Bounds on the spin states of a ligand-bridged pair of spin-3/2 ions, with a hole

The cluster has seven orbitals and seven electrons, with model parameters in eV:
- ions A and B: orbitals d₁, d₂ and d₃ at ε = −3; U = 3, J = 0.5
- ligand L: orbital p at ε = 0; no interaction
Each atom has Σ εᵢnᵢ + U Σ nᵢ↑nᵢ↓, plus Kanamori's (U − 5J/2)nᵢnⱼ − 2J Sᵢ·Sⱼ + J(c†ᵢ↑c†ᵢ↓cⱼ↓cⱼ↑ + h.c.) for each pair of its orbitals. The hopping −t Σσ (c†ᵢσ cⱼσ + h.c.) has t = 1.2 for A(d₁)–L(p) and B(d₁)–L(p).

E(S) is this finite model's lowest energy with total spin S, measured from −9 eV, the rounded minimum without hopping. Which spin is lowest, and how much of the Hilbert space does a proof need?

Bounds are rounded outwards (lower ones down, upper ones up, after a tiny safety margin that can shift even round values). Unless stated otherwise, differences and percentages come from the printed numbers, and those marked ≤ are rounded up.

Write n(s) for an atom with n electrons and spin s. The atomic multiplets used below are
- A and B: 2(1) at −4.5; 2(0) at −3.5; 3(3/2) at −4.5; 3(1/2) at −3; 4(1) at −0.5; 4(0) at 0.5
- L: 0 for any filling

Sort the states of spin S into classes by the multiplet on each atom, merging classes that differ by a symmetry of the bond pattern. If a state's parts have lengths xₖ, then ⟨H⟩ ≥ Σ fₖxₖ² − 2Σ τₖₗxₖxₗ, where fₖ is class k's atomic energy and τₖₗ, for l < k, is the norm of the hopping between two classes. So this comparison matrix's lowest eigenvalue bounds E(S) from below. H also conserves the parity of the electron count in each of {A(d₁), L(p), B(d₁)}, A(d₂), A(d₃), B(d₂) and B(d₃), so each parity sector can have its own matrix, and E(S) is at least the least of their bounds. Numerically a lowest state lies in (odd, odd, odd, odd, odd) for S = 1/2 and 5/2. There the matrix has 13 classes for S = 1/2 and five classes for S = 5/2.

class | A L B | f | τ to earlier rows, S = 1/2 | τ to earlier rows, S = 5/2 | x² at the bound, S = 5/2 | true weight
1 | 3(3/2) 1(1/2) 3(3/2) | 0 | – | – | 0.437 | 0.437
2 | 3(3/2) 2(0) 2(1) | 0 | 1.55 to 1 | 1.83 to 1 | 0.424 | 0.424
3 | 3(1/2) 2(0) 2(1) | 1.5 | – | no such state | – | –
4 | 3(3/2) 1(1/2) 3(1/2) | 1.5 | 0.980 to 2, 1.39 to 3 | 0.980 to 2 | 0.049 | 0.049
5 | 3(1/2) 2(0) 2(0) | 2.5 | – | no such state | – | –
6 | 3(1/2) 1(1/2) 3(1/2) | 3 | 1.20 to 3, 2.08 to 5 | no such state | – | –
7 | 4(1) 0(0) 3(3/2) | 4 | 1.55 to 1, 0.980 to 4 | 1.83 to 1, 0.980 to 4 | 0.063 | 0.063
8 | 4(1) 1(1/2) 2(1) | 4 | 1.20 to 2, 1.20 to 3, 1.20 to 7 | 1.20 to 2, 1.20 to 7 | 0.027 | 0.027
9 | 4(0) 1(1/2) 2(1) | 5 | 1.20 to 3 | no such state | – | –
10 | 4(1) 1(1/2) 2(0) | 5 | 1.20 to 5 | no such state | – | –
11 | 4(1) 0(0) 3(1/2) | 5.5 | 1.39 to 4, 1.20 to 6, 1.20 to 8, 1.20 to 10 | no such state | – | –
12 | 4(0) 1(1/2) 2(0) | 6 | 1.20 to 5 | no such state | – | –
13 | 4(0) 0(0) 3(1/2) | 6.5 | 2.08 to 6, 1.20 to 9, 1.20 to 12 | no such state | – | –

With their entries unrounded, the matrices' lowest eigenvalues are at least −2.3748 and −2.5000. Next, keep all states below a cut in f. Alone they give an upper bound. Keeping their coupling to the rest, whose own block is replaced by floors from its comparison matrix, gives a lower bound. For S = 5/2 the cuts keep 8, 24 and 48 of 48 states. The last row is a verified diagonalization, and the others took 3.8 s in all.

method | E(1/2) | E(3/2) | E(5/2) | E(7/2)
classes by charge alone | ≥ −2.821 | ≥ −2.820 | ≥ −2.612 | ≥ −0.001
classes by multiplet | ≥ −2.720 | ≥ −3.104 | ≥ −2.618 | ≥ −0.001
classes by multiplet and parity | ≥ −2.375 | ≥ −2.706 | ≥ −2.500 | ≥ −0.001
cut at 1 eV | [−2.375, −1.549] | [−2.706, −1.697] | [−2.500, −1.833] | [−0.001, 0.001]
cut at 3 eV | [−2.375, −1.740] | [−2.408, −1.865] | [−2.500, −1.976] | [−0.001, 0.001]
cut at 6 eV | [−2.213, −2.212] | [−2.364, −2.363] | [−2.500, −2.499] | [−0.001, 0.001]
all states | [−2.2130, −2.2129] | [−2.3638, −2.3637] | [−2.5000, −2.4999] | [−0.0001, 0.0001]

For S = 5/2 the multiplet bound in the sector shown is tight to 10⁻⁶ eV before rounding. Finer classes needn't help: for S = 3/2 and 5/2, splitting the charge classes by multiplet lowers the bound. The ground state is a sextet, and the quartet is 136.1 to 136.3 meV higher. Given its upper bound, the rows down to the cut at 3 eV already exclude the other spins shown. Comparing the bounds by multiplet and parity with each other would wrongly favour S = 3/2.

With every hopping scaled, the bound by multiplet and parity and a numerical eigenvector give these brackets.

factor | E(1/2) | E(3/2) | E(5/2) | E(7/2) | width/|E(5/2)|
0.25 | [−0.4369, −0.4347] | [−0.4787, −0.4749] | [−0.51207, −0.51206] | [−0.00001, 0.00001] | ≤0.01%
0.5 | [−0.976, −0.956] | [−1.081, −1.039] | [−1.11506, −1.11505] | [−0.00001, 0.00001] | ≤0.01%
1.5 | [−4.382, −3.657] | [−4.690, −3.846] | [−4.01836, −4.01835] | [−0.00001, 0.00001] | ≤0.01%
2 | [−6.894, −5.201] | [−6.810, −5.411] | [−5.60364, −5.60363] | [−0.00001, 0.00001] | ≤0.01%